Extended Bose–Hubbard model on the honeycomb lattice at filling 1/2

Each site of the infinite honeycomb lattice holds any number of bosons, n = b†b. A site has 3 neighbours.
H = −Σ_⟨ij⟩ K_ij + 8 Σ_⟨ij⟩ n_i n_j + Σ u_i, with K_ij = b_i†b_j + h.c. and u = 10n(n − 1).
Bound e, the lowest energy per site at mean density ⟨n⟩ = 1/2.

Bounds and percentage ranges are rounded outwards (lower ends down, upper ends up). Gaps and other percentages come from the printed numbers.

Anderson's bound writes H as a sum of overlapping cluster Hamiltonians h, each at least its lowest level. Single bonds need no chemical potential here. Each h conserves N = Σ n, so small N can be diagonalized (levels at or near the minimum are rounded down, to certified floors). For the tail of large N, h is bounded by a sum of one-site floors, since ±K_ij ≤ n_i + n_j, and n_i n_j ≥ 0.
A bond has h = −K₁₂ + 8n₁n₂ + (1/3)(u₁ + u₂). On |1, 1⟩, |2, 0⟩ (symmetrized) it is [8, −2; −2, 20/3]. For N = 0…2 the lowest levels are 0, −1.0001, 5.225. For whole n the floor is (10/3)n² − (13/3)n ≥ 5n − 6 on each end, so h ≥ 5N − 12, which is at least 3 from N = 3 on. So e ≥ 3/2 × (−1.0001) ≥ −1.501.

Trial states bound e from above. The best Gutzwiller product of one-site states that was found has n = 1 on 1 of 2 sites, and n = 0 on 1 of 2 sites. On-site energy 0, neighbours' interaction 0 and hopping 0 give, allowing 0.001 for rounding errors, e ≤ 0.001. Products of clusters of 2 sites, holding 1/3 of the bonds, give −0.031. Those of 4 sites, holding 1/2 of the bonds, give −0.047.

In the table, a cluster's bonds first have equal weights within a class, each with its share of its ends. Then each u, n, K_ij and n_i n_j gets its own weight. The chemical potential is optimized for every entry. Sectors up to the listed N are certified one by one, on symmetric states, which hold the lowest level by Perron–Frobenius. A star is all the bonds at one site. A double star is a bond and every bond that touches it. A ball of radius 2 has the sites within two steps of one, and their bonds. An asterisk means that the tail's floor is reached, so a higher N could do better. Gaps from the reweighted bounds to −0.047 are relative to T = 0.0945, the size of the hopping energy in the cluster product.
clusters | sites | N ≤ | states in the largest sector | e ≥ (equal) | e ≥ (reweighted) | gap | seconds
bonds | 2 | 24 | 13 | −1.501 | −1.501 | 1539% | 0.09
stars | 4 | 8 | 41 | −0.191 | −0.190 | 151% | 0.2
double stars | 6 | 13 | 1428 | −0.179 | −0.130 | 88% | 1
hexagons | 6 | 9 | 185 | −0.238 | −0.238 | 202% | 0.1
balls of radius 2 | 10 | 17 | 116356 | −0.223* | −0.111* | 68% | 56

For the balls of radius 2, leaving the weights of n, of u or of the bonds unoptimized gives −0.145, −0.123 or −0.167. With all weights free, also making equivalent sites agree on every P(n) up to n = 4 adds nothing visible. Thus −0.111 ≤ e ≤ −0.047, and the Gutzwiller bound is too high by 50% to 119% of T.

With the hopping scaled by s, using reweighted double stars (the Gutzwiller bound stays at 0.001):
s | e ≥
1/4 | −0.008
1/2 | −0.028
3/4 | −0.067
5/4 | −0.222
3/2 | −0.349
2 | −0.714
As e is concave in s, the true hopping energy at s = 1 is at least (−0.349 + 0.047)/0.5 = −0.604 and at most (−0.047 + 0.008)/0.75 = −0.052.